Stability against breakup of charges (−1, −2, +5, −2) of masses (1.5, 1.5, 1, 1)

Four point charges move in continuous three-dimensional space, with H = Σ pᵢ²/2mᵢ + Σᵢ<ⱼ qᵢqⱼ/rᵢⱼ and ħ = 1. Particles 1 to 4 have charges −1, −2, +5, −2 and masses 1.5, 1.5, 1, 1. E is the bottom of the spectrum, at zero total momentum. Labels such as 13 name groups of particles. Is there a bound state, and by how much?

All bounds are rounded outwards (lower ones down, upper ones up). Percentages come from the printed numbers and, except the first trial function's, are rounded down.

By the HVZ theorem the continuum starts at the lowest breakup into two fragments. A trial energy proves binding only against lower bounds on those. A fragment with no attraction counts as 0, and a pair with attraction −g/r and ν = 1/mᵢ + 1/mⱼ has −g²/(2ν). Triples are bounded below by a verified local energy (Barta) or by their pairs. Upper bounds come from Gaussians or from their own breakups. Rounded outwards:
13: g = 5, ν = 5/3, energy −7.5
23: g = 10, ν = 5/3, energy −30
34: g = 10, ν = 2, energy −25
123: [−34.203, −34.139], at least 13% below its pair 23
134: [−29.123, −29.055], at least 16% below its pair 34
234: [−44.047, −43.967], at least 46% below its pair 23

The breakups are:
fragments | their charges | energy
234 + 1 | +1, −1 | [−44.047, −43.967]
123 + 4 | +2, −2 | [−34.203, −34.139]
14 + 23 | −3, +3 | −30
134 + 2 | +2, −2 | [−29.123, −29.055]
12 + 34 | −3, +3 | −25
13 + 24 | +4, −4 | −7.5
124 + 3 | −5, +5 | 0
The lowest is 234 + 1. If the lowest breakup has oppositely charged fragments, their 1/r tail binds them. Here every breakup is of that type. So the system is bound whatever a trial function gives.

A first trial function is exp(−Σ aᵢⱼrᵢⱼ²), with a₁₃ = 0.13, a₂₃ = 8.7, a₃₄ = 4.3 and the rest zero. Its kinetic energy is (3/2)Σaν ≈ (3/2)(0.13 × 5/3 + 8.7 × 5/3 + 4.3 × 2) ≈ 35.0. Each ⟨1/r⟩ is √(8/(πΩ)), where Ω is the pair's resistance in a network of conductances aᵢⱼ: Ω₁₂ = 7.807, Ω₁₃ = 7.692, Ω₁₄ = 7.925, Ω₂₃ = 0.1149, Ω₂₄ = 0.3475, Ω₃₄ = 0.2326. The potential energy is 2 × 0.5711 − 5 × 0.5754 + 2 × 0.5669 − 10 × 4.708 + 4 × 2.707 − 10 × 3.309 ≈ −69.9. The total, about −34.9, is 21% short of −44.047.

Sums of such Gaussians, with every aᵢⱼ locally optimized as a random search adds terms, under a growing cap on their widths, give in ball arithmetic the upper bounds U. Margins are relative, and rounded down.
Gaussians | U | margin below −44.047 | below −43.967 (no proof) | seconds
1 | −36.4 | −17.4% | −17.3% | 0.01
3 | −42.6 | −3.29% | −3.11% | 0.05
8 | −44.1 | 0.120% | 0.302% | 0.2
20 | −44.606 | 1.26% | 1.45% | 0.6
60 | −44.729 | 1.54% | 1.73% | 2.0
200 | −44.742 | 1.57% | 1.76% | 10

U first passes −44.047 with eight Gaussians. The system is bound, by at least 0.695. A separate splitting of H into triples gives E ≥ −45.39, so the binding energy is at most 1.43.

In the last trial state (⟨1/r⟩ is rounded so as to raise the energy, and ⟨r⟩ is uncertified):
pairs | qᵢqⱼ | ⟨1/r⟩ | ⟨r⟩ | ⟨r⟩ of the pair alone
12 | +2 | 1.4507 | 1.04 | –
13 | −5 | 1.5730 | 1.02 | 0.500
14 | +2 | 1.3545 | 1.07 | –
23 | −10 | 5.6356 | 0.270 | 0.250
24 | +4 | 3.1351 | 0.424 | –
34 | −10 | 4.3412 | 0.354 | 0.300